N-representability conditions beyond T1 and T2: 5 electrons in 5 orbitals of the cyanomethyl radical with its C2–N bond stretched to 1.60 Å

The cyanomethyl radical (C₂H₂N, SMILES [CH2]C#N, with its heavy atoms numbered from the left), with its C2–N bond stretched from 1.16 to 1.60 Å. It lies in the yz plane. Bond lengths in Å: C1–C2 1.35. We keep 5 electrons in 5 atom-centred combinations of ROHF/def2-SVP orbitals of the doublet, and freeze the other 16. They are 1 = px(C1), 2 = px(C2), 3 = py(C2), 4 = py(N), 5 = px(N).

H = Σ h_pq E_pq + ½ Σ (pq|rs)(E_pq E_rs − δ_qr E_ps), where E_pq = a_p†a_q + b_p†b_q, and a and b annihilate up and down electrons. Our bounds are for this finite model, defined by these rounded integrals, with h_pq = h_qp, (pq|rs) = (qp|rs) = (rs|pq) and all others zero. All energies are in millihartree.
h11 = −1346, h22 = −1747, h33 = −1720, h44 = −1934, h55 = −1959, h12 = −122, h15 = 13, h25 = −74, h34 = −65
(11|11) = 601, (11|22) = 333, (11|33) = 324, (11|44) = 178, (11|55) = 174, (22|22) = 625, (22|33) = 549, (22|44) = 295, (22|55) = 298, (33|33) = 600, (33|44) = 305, (33|55) = 297, (44|44) = 677, (44|55) = 622, (55|55) = 707
(12|12) = 6, (13|13) = 2, (23|23) = 31, (24|24) = 1, (25|25) = 3, (34|34) = 5, (35|35) = 1, (45|45) = 35
(11|12) = −10, (11|15) = 5, (11|25) = −8, (11|34) = −12, (22|12) = −11, (22|15) = −1, (22|25) = −8, (22|34) = −15, (33|12) = −11, (33|25) = −6, (33|34) = −16, (44|12) = −7, (44|15) = 5, (44|25) = −4, (44|34) = −13, (55|12) = −7, (55|15) = 6, (55|25) = −4, (55|34) = −13
(12|15) = −1, (12|34) = 1, (13|23) = −1, (15|34) = −1, (23|24) = −1, (23|45) = 2, (24|35) = 1, (25|34) = 2, (35|45) = −1

We want a narrow window on the energy E of the lowest doublet. What should we reach for if even the three-index conditions T1 and T2 aren't enough? The variational 2-RDM (two-electron reduced density matrix) lower bound, or bootstrap, is a semidefinite program. Its unknowns are the one- and two-body moments (expectation values), and it minimizes ⟨H⟩ under conditions that the true state meets. The moments that it finds, the minimizer, need not be those of any state. They can be taken real, and averaged over spin rotations and the changes of orbitals' signs that leave H unchanged. For an open shell, averaging over rotations makes the program smaller but the bound weaker. We start with the sum rules ⟨N⟩ = 5, ⟨E_pq N⟩ = 5⟨E_pq⟩ and ⟨S²⟩ = ¾, and with ⟨O†O⟩ ≥ 0 for every O that removes two electrons (the P condition), adds two (Q) or moves one (G). Once we have added the three-index conditions, we set a target for the gap. At each step we try several further conditions, and keep the cheapest that meets the target, or else the cheapest that gains at least half as much as the best.

For orbital 1, say, α1 = a1†a1, β1 = b1†b1, α1′ = 1 − α1, n1 = E11, q1 = n1 − 1, S1 is its spin, and s1 projects on single occupation. A configuration lists the number of electrons in each orbital. The upper bound comes from a trial state, here the lowest doublet eigenvector, at −5744.017. Its main configurations, with their weights rounded down, are 11111 43.1%, 11021 19.6%, 20111 9.3%, 02111 7.2%, 02021 4.0%, 20021 3.5%. Numbers are computed in floating point unless they are called proved. Proved bounds are rounded outwards. Unproved energies and gains can be off by 1 in their last digit, as we round them so that they add up. Working uses the printed numbers, an expectation value given without working uses the unrounded moments, and a 0 may be a small number rounded.

P, Q and G give −5761.218, which leaves a gap of 17.201. We show a few of the moments, rounded, in units of 10⁻³. We mostly pick ones that differ a lot from the trial state's, or that a test below depends on.
moment | meaning | trial state | minimizer
q2q5 | excess electrons in px(C2) times excess electrons in px(N) | −76 | −97
q4q5 | excess electrons in py(N) times excess electrons in px(N) | −32 | −71
S2·S3 | spin correlation of px(C2) and py(C2) | 32 | 52
S2·S4 | spin correlation of px(C2) and py(N) | −35 | −56
S2·S5 | spin correlation of px(C2) and px(N) | −145 | −169
E52 | an electron from px(C2) to px(N) | 352 | 396
E51q3 | an electron from px(C1) to px(N), times excess electrons in py(C2) | 34 | 68
Against the trial state, the minimizer changes the terms of H that move no electrons by −24.79. Among the others, it saves most on moving an electron from px(C2) to px(N) (−8.49).

Erdahl's T1 condition is ⟨O†O + OO†⟩ ≥ 0 for any sum O of products of three annihilators. The three-body terms cancel. T2 is like T1, but for products of a creator followed by two annihilators. The negative eigenvalues of the whole T1 matrix, over spin orbitals, add up to −439 in those units, with most weight on products of the orbitals 124 (14%), 125 (13%), 345 (9%) and 134 (9%). Those of T2 add up to −1752, led by 3†12 (4%), 2†12 (3%), 5†12 (3%) and 5†34 (3%).

To find the numbered tests, we scan thousands of simple inequalities at the minimizer, and pick a few that it breaks, favouring short ones with a large estimated gain.

(1) This tests the amplitude for moving an electron from px(C1) to px(N) with the T1 operators u = a3a4b5, v = b1a3a4 and w = a3b4a5, writing (u,v) for ⟨u†v + vu†⟩.
(u,u) = ⟨α3α4β5 + α3′α4′β5′⟩ = ⟨¼ + ¼ q3q4 + ¼ q3q5 + ¼ q4q5 + ⅓ S3·S4 − ⅓ S3·S5 − ⅓ S4·S5⟩ = 250 + ¼(−336) + ¼(68) + ¼(−71) + ⅓(−485) − ⅓(−85) − ⅓(87) ≈ 2.9
(v,v) = ⟨β1α3α4 + β1′α3′α4′⟩ = ⟨¼ + ¼ q1q3 + ¼ q1q4 + ¼ q3q4 − ⅓ S1·S3 − ⅓ S1·S4 + ⅓ S3·S4⟩ = 250 + ¼(−1) + ¼(1) + ¼(−336) − ⅓(−25) − ⅓(48) + ⅓(−485) ≈ −3.3, which is already impossible
(w,w) = ⟨α3β4α5 + α3′β4′α5′⟩ = ⟨¼ + ¼ q3q4 + ¼ q3q5 + ¼ q4q5 − ⅓ S3·S4 + ⅓ S3·S5 − ⅓ S4·S5⟩ = 250 + ¼(−336) + ¼(68) + ¼(−71) − ⅓(−485) + ⅓(−85) − ⅓(87) ≈ 270
(u,v) = ⟨−b5†b1 + b5†b1α3 + b5†b1α4⟩ = ⟨⅙ E51 + ⅓ E51q3 + ⅓ E51q4 + ⅙ E31E53 + ⅙ E41E54⟩ = ⅙(13) + ⅓(68) + ⅓(−61) + ⅙(−27) + ⅙(45) = 7.5
(u,w) = ⟨−a4†b5†b4a5⟩ = ⟨⅔ S4·S5⟩ = ⅔(87) = 58
(v,w) = ⟨−a5†b4†b1a4⟩ = ⟨−⅙ E51 − ⅙ E51q4 − ⅓ E41E54⟩ = −⅙(13) − ⅙(−61) − ⅓(45) = −7
For O = 4u − 3v − w, (O,O) = 16(2.9) + 9(−3.3) + 270 − 24(7.5) − 8(58) + 6(−7) ≈ −399, which is impossible. The trial state gives 74.

(2) An odd number of electrons in px(C1), px(C2) and px(N) leaves a net spin. With Y = q1 + q2 + q5 and T = S1 + S2 + S5, Y + 2Tz is odd, so its square is at least 1, and averaging over rotations gives 3Y² + 4T² ≥ 3.
⟨Y²⟩ = ⟨3 − s1 − s2 − s5 + 2 q1q2 + 2 q1q5 + 2 q2q5⟩ = 3000 − 751 − 680 − 874 + 2(−223) + 2(−26) + 2(−97) = 3
⟨T²⟩ = ⟨¾ s1 + ¾ s2 + ¾ s5 + 2 S1·S2 + 2 S1·S5 + 2 S2·S5⟩ = ¾(751) + ¾(680) + ¾(874) + 2(−461) + 2(108) + 2(−169) ≈ 685
⟨3Y² + 4T² − 3⟩ = 3(3) + 4(685) − 3000 = −251, which is impossible. The trial state gives 24.9.

T2′ extends T2 by letting each of its two squares add its own single annihilators, on any of the same orbitals, to O.
Adding all of T1, which costs 875, leaves 7.601. Adding all of T2′ as well, which costs 10455, leaves 2.675.

Step 1. Together they give −5746.692, which leaves a gap of 2.675. We set a target of 0.2. The unit is now 10⁻⁴.
moment | meaning | trial state | minimizer
q5 | excess electrons in px(N) | 181 | 292
s5 | px(N) singly occupied | 9017 | 8901
S3·S5 | spin correlation of py(C2) and px(N) | −919 | −1060
E52 | an electron from px(C2) to px(N) | 3517 | 3681
E21² | a pair from px(C1) to px(C2) | 2495 | 2397
Against the trial state, the minimizer changes the terms of H that move no electrons by −8.08. Among the others, it saves most on moving an electron from px(C2) to px(N) (−3.19).

We can ask that a few orbitals have a positive reduced density matrix, with only the electron numbers and spins that the other orbitals can complete. Its higher moments are new unknowns, shared with any other condition on those orbitals. Three-positivity is ⟨O†O⟩ ≥ 0 for every O with terms of degree one and three, with the three-body moments as new unknowns.
A condition's cost is its number of Lagrange multipliers: one for an equation or inequality, and r(r + 1)/2 for each spin block with r rows, which makes 1000 for P, Q and G. Its least eigenvalue is that of its matrix at the current minimizer, in the moments' units, with a row for each distinct product of operators. Its gain is the rise in the bound when we add it and solve again. A density matrix has a row for each allowed state. Higher moments are chosen to make the least eigenvalue as large as possible, even where kept conditions share them.
To search for good orbitals for a type and size of condition, we find its least eigenvalue on up to 20 sets, and try those where it is lowest.
condition | cost | least eigenvalue | gain
density matrix of {3,4,5} | 103 | −2.4 | 0.627
density matrix of {1,2,3,5} | 750 | −0.89 | 1.017
density matrix of {1,3,4,5} | 750 | −1.2 | 1.890
density matrix of {2,3,4,5} | 750 | −1.5 | 2.449
density matrices of all triples | 1030 | −2.7 | 1.617
three-positivity on {2,3,4,5} | 5732 | −17 | 2.065
We keep the density matrix of {2,3,4,5}, and the gap falls to 0.226.

Step 2. The unit is now 10⁻⁵.
moment | meaning | trial state | minimizer
q1q3 | excess electrons in px(C1) times excess electrons in py(C2) | −19 | 64
q1q4 | excess electrons in px(C1) times excess electrons in py(N) | −4 | −90
S1·S3 | spin correlation of px(C1) and py(C2) | −3994 | −3869
E51 | an electron from px(C1) to px(N) | 1889 | 1724
E52 | an electron from px(C2) to px(N) | 35168 | 35294

The Brillouin conditions are ⟨[H, E_pq]⟩ = 0, which holds in any eigenstate.
condition | cost | least eigenvalue | gain
Brillouin conditions | 10 | – | 0.005
density matrix of {1,2,5} | 103 | −2.7 | 0.052
density matrix of {1,2,3,4} | 750 | −1.7 | 0.150
density matrix of {1,2,3,5} | 750 | −1.5 | 0.207
density matrix of {1,2,4,5} | 750 | −1.2 | 0.208
three-positivity on {1,2,3,5} | 5732 | −25 | 0.135
three-positivity on {2,3,4,5} | 5732 | 1.3 | 0.000
The last addition has cut the gain of three-positivity on {2,3,4,5} from 2.065 to 0.000. We keep the density matrix of {1,2,5}, and the gap falls to 0.174.

These two additions cost 853, and meet the target. Leaving out each addition in turn would lose 2.418 and 0.052. With our additions but without T2′, the gap would be 0.876. For the member of the multiplet with Sz = S, which S₊ annihilates, instead of the average over rotations, P, Q, G, T1 and T2′ alone would leave 0.524.

For the conditions that we kept, the Lagrange multipliers write H as a constant plus terms with nonnegative expectation values (a sum-of-squares certificate, too long to print). Rounding them and the trial state, checking in exact arithmetic and rounding the result outwards proves −5744.192 ≤ E ≤ −5744.017.
Evaluating the certificate in the trial state shows where the remaining gap is, rounded so as to add up: 0.050 in G, 0.011 in all of T1, 0.086 in all of T2′, 0.018 in the density matrix of {2,3,4,5} and 0.009 in the density matrix of {1,2,5}. The other conditions have under 0.001 each.